Exactly solvable pieces for the spin-1/2 Heisenberg model on the checkerboard lattice, J = (1, 1/3)

Spins 1/2 sit on the infinite checkerboard lattice (a square lattice with both diagonals in every other square). Its 2D cell has two sites (A1, A2), and A2(1,0) is A2 shifted by (1,0) cells. Each cell's six bonds form two symmetry classes:
class 1, J₁ = 1: A1–A2, A1–A2(1,0), A1–A2(0,1), A1–A2(1,1) (making a connected net)
class 2, J₂ = 1/3: A1–A1(0,1), A2–A2(1,0) (making chains)
H = Σ J Sᵢ·Sⱼ counts each bond once, with ħ = 1. Bound the ground-state energy per site, e.

Decimal bounds are rounded outwards (lower ones down, upper ones up). Gaps and percentages come from the printed numbers.

Let cₖ be the mean of ⟨S·S⟩ over class k. The classes have 2 and 1 bonds per site, so e = 2c₁ + (1/3)c₂. An operator inequality on a small piece, averaged over its symmetry copies, constrains c₁ and c₂ in any state. Minimizing e under such constraints gives a lower bound. A piece's sites are numbered as listed, and a sum of spins shares its letter with its quantum number.

Single bonds allow −3/4 ≤ c₁, c₂ ≤ 1/4, so e ≥ −7/4, with the optimum c = (−3/4, −3/4).

Stars.
(a) On the four-arm star {A1, A2, A2(1,0), A2(0,1), A2(1,1)}, K = S₂+S₃+S₄+S₅ and T = S₁+K give S₁·K = (1/2)T(T+1) − (1/2)K(K+1) − 3/8, with minimum −3/2 at (K, T) = (2, 3/2) (next −1 at (1, 1/2), then 0 at (0, 1/2)). Its four bonds of class 1 give 4c₁ ≥ −3/2, which the last optimum's −3 violates.
(b) On the six-arm star {A1, A2, A1(0,1), A1(0,−1), A2(1,0), A2(0,1), A2(1,1)}, K = S₂+…+S₇ and T = S₁+K give S₁·K = (1/2)T(T+1) − (1/2)K(K+1) − 3/8, with minimum −2 at (K, T) = (3, 5/2) (next −3/2 at (2, 3/2), then −1 at (1, 1/2)). Its bonds 1–2, 1–5, 1–6, 1–7 (class 1) and 1–3, 1–4 (class 2) give 4c₁ + 2c₂ ≥ −2, which the last optimum's −9/2 violates.
By (a) and (b), e = (1/3)(4c₁) + (1/6)(4c₁ + 2c₂) ≥ −1/2 − 1/3 = −5/6, now at c = (−3/8, −1/4).

Simplices.
(c) On the triangle {A1, A2, A1(0,−1)}, T = S₁+S₂+S₃ gives S₁·S₂ + S₁·S₃ + S₂·S₃ = (1/2)T(T+1) − 9/8, with minimum −3/4 at T = 1/2 (next 3/4 at 3/2). Its bonds 1–2, 2–3 (class 1) and 1–3 (class 2) give 2c₁ + c₂ ≥ −3/4, which the last optimum's −1 violates.
By (a) and (c), e = (1/3)(4c₁) + (1/3)(2c₁ + c₂) ≥ −1/2 − 1/4 = −3/4, now at c = (−3/8, 0).

Complete multipartite pieces.
(d) On the square {A1, A2, A1(0,−1), A2(1,0)} (opposite corners first), K = S₁+S₂, L = S₃+S₄ and T = K+L give K·L = (1/2)T(T+1) − (1/2)L(L+1) − (1/2)K(K+1), with minimum −2 at (K, L, T) = (1, 1, 0) (next −1 at (1, 1, 1)). Its bonds 1–4, 2–3 (class 1) and 1–3, 2–4 (class 2) give 2c₁ + 2c₂ ≥ −2, which the last optimum's −3/4 satisfies.
They gain nothing, as c = (−3/8, 0) still satisfies both inequalities kept for these pieces. The other is 4c₁ ≥ −2, from equal weights on the square {A1, A1(1,0), A2(1,0), A2(1,1)} (opposite corners first).

Pieces with weighted inner bonds.
(e) On the bow tie {A1, A2, A2(1,0), A2(0,1), A2(1,1)}, K = S₂+S₃, L = S₄+S₅, M = K+L and T = S₁+M give 2S₁·M + S₄·S₅ + S₂·S₃ = T(T+1) − M(M+1) + (1/2)L(L+1) + (1/2)K(K+1) − 9/4, with minimum −5/2 at (K, L, M, T) = (0, 1, 1, 1/2) and (1, 1, 2, 3/2) (next −3/2 at (0, 0, 0, 1/2) and (1, 1, 1, 1/2)), up to swapping like groups of sites. Its bonds 1–2, 1–3, 1–4, 1–5 (class 1) and 2–3, 4–5 (class 2), counted with their weights, give 8c₁ + 2c₂ ≥ −5/2, which the last optimum's −3 violates.
By (a) and (e), e = (1/6)(4c₁) + (1/6)(8c₁ + 2c₂) ≥ −1/4 − 5/12 = −2/3, now at c = (−3/8, 1/4).

Trial states give upper bounds.
Put A2 down and A1 up in every cell. Then 4 of 4 and 0 of 2 bonds are antiparallel, so c = (−1/4, 1/4) and e ≤ −5/12 < −0.4166.
On each antiparallel bond, with i up and j down, now apply exp(−2iθ SˣᵢSʸⱼ), and write s = sin θ, u = cos θ. These gates commute, and a partner of spin S shortens a site's mean spin by u^(2S). Summing 2S over a site's partners gives m = 4. With g = uᵐ⁻¹, a gated bond's ⟨S·S⟩ is multiplied by gᵢgⱼ + s(gᵢ + gⱼ), and any other's by u^(2S) for each partner that its ends don't share:
  c₁ = −(1/4)u⁶ − (1/2)su³
  c₂ = (1/4)u⁴
At s = 0.29, c ≈ (−0.31918, 0.20972) and e ≤ −0.5684.
Or isolate the square {A1, A1(1,0), A2(1,0), A2(1,1)}, repeated by (1,1) and (1,−1). Rotation-averaged ground states make all other bonds vanish. On {A1, A1(1,0), A2(1,0), A2(1,1)}, the levels are those of (d). So e ≤ (−2)/4 = −1/2 = −0.5.

Each row keeps the pieces above it, except in the last column. Gaps run from the exact fractions above to the −0.5684 of the gated state, relative to its magnitude.
pieces added | inequalities kept for these pieces (the strongest for each left side) | e ≥ | gap | e ≥ from these and single bonds
single bonds | 4 | −1.7500 | 208% | −1.7500
stars | 6 | −0.8334 | 47% | −0.8334
simplices | 1 | −0.7500 | 32% | −0.9167
complete multipartite pieces | 2 | −0.7500 | 32% | −1.1667
pieces with weighted inner bonds | 31 | −0.6667 | 17% | −0.6667
The last column also rests on:
  for simplices, e = (2/3)(−c₂) + (2c₁ + c₂) ≥ −1/6 − 3/4 = −11/12
  for complete multipartite pieces, e = (1/6)(2c₁ + 2c₂) + (5/12)(4c₁) ≥ −1/3 − 5/6 = −7/6
  for pieces with weighted inner bonds, e = (1/6)(−c₂) + (1/4)(8c₁ + 2c₂) ≥ −1/24 − 5/8 = −2/3
Of the inequalities kept in all rows together, 34 aren't printed above, as no bound in the table needs them.

So −0.6667 ≤ e ≤ −0.5684. The gated state leaves slack 0.2233 in (a) and 0.3660 in (e). Multiplied by 1/6 and 1/6, that is 38% and 62% of the gap of 0.0983. With e ≤ −0.5684, single bonds and the lettered inequalities force −0.375 ≤ c₁ ≤ −0.238; c₂ ≥ −0.273.

Varying J₂ alone also uses:
  2c₂ ≥ −1, from equal weights on the two-arm star {A1, A1(0,1), A1(0,−1)}
  16c₁ + 8c₂ ≥ −9/2, from weights 3 (1–2, 1–3, 1–4, 1–5, 1–6, 1–7) and 1 (2–3, 2–4, 3–4, 5–6, 5–7, 6–7) on the 7-site piece {A1, A2, A1(0,−1), A2(1,0), A1(0,1), A2(0,1), A2(1,1)}
The bound is then a broken line:
J₂ | optimal c | e ≥
0 to 1/2 | (−3/8, 1/4) | −3/4 + (1/4)J₂
1/2 to 1 | (−11/32, 1/8) | −11/16 + (1/8)J₂
1 to 2 | (−1/32, −1/2) | −1/16 − (1/2)J₂